Smearing bounds for an electron gas

Point charges Z fill space on a rigid background of charge density −3/(4πr_s³), with Coulomb forces, in Hartree units. We bound the ground-state energy per particle, ε, at r_s = 0.5, 6, 40 and 200.

Species | Fixed share | Z | Mass | Statistics
A | 1 | 1 | 1 | Fermi, two flavours

Bounds are rounded outwards (lower ones down, upper ones up). Gaps come from the printed numbers.

Following Lieb and Narnhofer, smear each charge over a radius R, with a share Q(y) of it within yR. By Newton's theorem that lowers the repulsion, and with the self-energies Z²α/R added the electrostatic energy is positive. Here α = (1 + ∫₀¹Q²/y² dy)/2. The background costs ZβR²/(2r_s³) more, with β = ∫₀¹y² dQ. The best R = r_s∛(Zα/β) bounds the potential energy by −cZ^(5/3)/r_s, where c = (3/2)∛(α²β).

(a) The density ∝ (1 + 3y)(1 − y⁵)/y has Q = (28/55)y² + (56/55)y³ − (8/55)y⁷ − (21/55)y⁸, so Q²/y² = (784/3025)y² + (3136/3025)y³ + (3136/3025)y⁴ − (448/3025)y⁷ − (2072/3025)y⁸ − (2352/3025)y⁹ + (64/3025)y¹² + (336/3025)y¹³ + (441/3025)y¹⁴. Then 2α = 1 + 784/9075 + 784/3025 + 3136/15125 − 56/3025 − 2072/27225 − 1176/15125 + 64/39325 + 24/3025 + 147/15125 = 2477144/1769625, and β = 14/55 + 168/275 − 56/495 − 84/275 = 1106/2475. So ∛(α/β) = 1.161 and c ≤ 0.9041.

(b) The density ∝ (1 + 2y²)(1 − y²)/y has Q = (6/5)y² + (3/5)y⁴ − (4/5)y⁶, so Q²/y² = (36/25)y² + (36/25)y⁴ − (39/25)y⁶ − (24/25)y⁸ + (16/25)y¹⁰. Then 2α = 1 + 12/25 + 36/125 − 39/175 − 8/75 + 16/275 = 43216/28875, and β = 3/5 + 2/5 − 3/5 = 2/5. So ∛(α/β) = 1.232 and c ≤ 0.9110.

(c) The density ∝ (1 + 2y) has Q = (2/5)y³ + (3/5)y⁴, so Q²/y² = (4/25)y⁴ + (12/25)y⁵ + (9/25)y⁶. Then 2α = 1 + 4/125 + 2/25 + 9/175 = 1018/875, and β = 6/25 + 2/5 = 16/25. So ∛(α/β) = 0.9687 and c ≤ 0.9008.

The uniform ball has α = β = 3/5 and c = 9/10, the best of these. Ideal Fermi seas bound the kinetic energy by 1.10495/r_s². From above, fermions take the best of a Fermi sea, a polarized one and a polarized determinant of Gaussians on a bcc lattice.

r_s | 0.5 | 6 | 40 | 200
ε ≥, (a) | 2.611 | −0.1200 | −0.02192 | −0.004493
ε ≥, (b) | 2.597 | −0.1212 | −0.02209 | −0.004528
ε ≥, (c) | 2.618 | −0.1195 | −0.02183 | −0.004477
ε ≥, uniform balls | 2.619 | −0.1194 | −0.02181 | −0.004473
ε ≤ | 3.504 (sea) | −0.0474 (polarized) | −0.01646 (crystal) | −0.003949 (crystal)
best gap/(0.9/r_s) | 49% | 48% | 24% | 12%